Hydrogen in a hard sphere with an axial octupole and a magnetic field

In atomic units and without spin, H = ½(p + A)² − 1/r + 0.008(2z³ − 3x²z − 3y²z), with A = 0.25(−y, x, 0), in the continuum ball r < 4, with ψ = 0 at its wall. Enclose E, the lowest level with L_z = −2. Levels are counted within that sector.

Bounds are rounded outwards (lower ones and floors down, upper ones up). Gaps come from the printed numbers.

Split off U = 0.008(2z³ − 3x²z − 3y²z) + 0.03125(x² + y²), which is at least −1.024 in the ball. The rest, including 0.25L_z, separates, and local energies bound its first levels:
level | orbital | at least | with U = −1.024
1 | 3d | 0.1213 | −0.9027
2 | 4f | 0.6430 | −0.3810
3 | 5g | 1.2299 | 0.2059
4 | 4d | 1.5684 | 0.5444
5 | 6h | 1.8869 | 0.8629
6 | 5f | 2.4223 | 1.3983

Try f = r²(4 − r)Y(2, −2), where Y(ℓ, m) are normalized spherical harmonics with Condon–Shortley signs.
  (2z³ − 3x²z − 3y²z)Y(2, −2) = r³[−(4√7/21)Y(3, −2) + (10√77/231)Y(5, −2)], and ⟨r³⟩ = 1344/55.
  (x² + y²)Y(2, −2) = r²[(6/7)Y(2, −2) − (2√3/21)Y(4, −2)], and ⟨r²⟩ = 448/55.
With ⟨½p²⟩ = 9/8 and ⟨1/r⟩ = 3/8, E ≤ 1.125 − 0.375 − 0.5 + 12/55 ≤ 0.4682, and the variance is 0.6847. Temple's bound E ≥ ⟨H⟩ − variance/(ρ − ⟨H⟩) needs a floor ρ under level 2 but above ⟨H⟩, and −0.3810 is too low.

To raise it, replace U by sU − 1.024(1 − s), so that every level rises with s. A floor ρ for one level then stays valid at larger s. There, each negative root of (H − ρ)v = μ(H − ρ)²v in a basis gives a floor ρ + 1/μ for one of the levels below (Lehmann). With 105 polynomials, and each s chosen beforehand from their Ritz values:
s | floor used | new floors, from level 1 | seconds, given the matrices
0.4 | 1.3983 for level 6 | −0.4253, 0.0915, 0.6755, 1.0159, 1.3343 | 0.006
0.65 | 1.3343 for level 5 | −0.1300, 0.3866, 0.9673, 1.3088 | 0.005
0.9 | 1.3088 for level 4 | 0.1632, 0.6815, 1.2578 | 0.005
1 | 1.2578 for level 3 | 0.2799, 0.7994 | 0.005
With ρ = 0.7994 as the floor for level 2, the single function f gives E ≥ 0.46818 − 0.6847/0.3312 ≥ −1.6. Four orthogonal functions, each normalized, do better:
function | row of H | row of H² | coefficient
r²(4 − r)Y(2, −2) | 0.4682, 0.5765, −0.1062, −0.0316 | 0.90391, 3.09466, −0.24182, −0.30914 | 50
r²(4 − r)(r − 14/5)Y(2, −2) | 0.5765, 2.2470, −0.0659, −0.0914 | 3.09466, 12.31960, −0.41867, −0.83503 | −12
r³(4 − r)Y(3, −2) | −0.1062, −0.0659, 1.0673, 0.8378 | −0.24182, −0.41867, 2.82058, 7.70868 | 16
r³(4 − r)(r − 3)Y(3, −2) | −0.0316, −0.0914, 0.8378, 3.4583 | −0.30914, −0.83503, 7.70868, 28.76076 | −4
That mixture has ⟨H⟩ ≈ 882.8424/2916 ≈ 0.3028, ⟨H²⟩ ≈ 333.0854/2916 ≈ 0.11423 and variance 0.0225, so 0.257 ≤ E ≤ 0.303.

Lehmann's lower bound is Temple's for the best mixture. Here it and Ritz's upper bound use polynomials in r, x, y and z that vanish at the wall, and Δ ≈ 0.520 is the distance to level 2.
degree | functions | Lehmann from 0.7994 | Ritz | gap/Δ | seconds, given the matrices
3 | 1 | −1.6 | 0.5 | 4.0 | 0.004
4 | 3 | 0.247 | 0.289 | 0.081 | 0.004
5 | 6 | 0.271 | 0.283 | 0.023 | 0.004
6 | 10 | 0.2760 | 0.2806 | 0.0088 | 0.004
7 | 15 | 0.27963 | 0.28000 | 7.1e-4 | 0.004
9 | 28 | 0.279941 | 0.279959 | 3.5e-5 | 0.005
11 | 45 | 0.27995743 | 0.27995767 | 4.6e-7 | 0.006
The first floor, −0.3810, is below E itself.

The best function has ⟨2z³ − 3x²z − 3y²z⟩ ≈ −3.35 (f has 0) and ⟨x² + y²⟩ ≈ 5.39 (f has 6.98), and its largest weights are 0.9767 on Y(2, −2), 0.0211 on Y(3, −2), 0.0012 on Y(4, −2), 9.4e-4 on Y(5, −2) and 1.8e-5 on Y(6, −2) (uncertified).

Scaling the applied fields:
factor | steps in s | level 2's floor before | after | lower | upper
0.1 | 1 | 0.9906 | 1.0946 | 0.572977 | 0.572978
0.3 | 1 | 0.6858 | 1.0075 | 0.485925 | 0.485927
0.7 | 2 | 0.0762 | 0.8708 | 0.349968 | 0.349969
1 | 4 | −0.3810 | 0.7994 | 0.279957 | 0.279958
1.3 | 4 | −0.8382 | 0.7521 | 0.235288 | 0.235289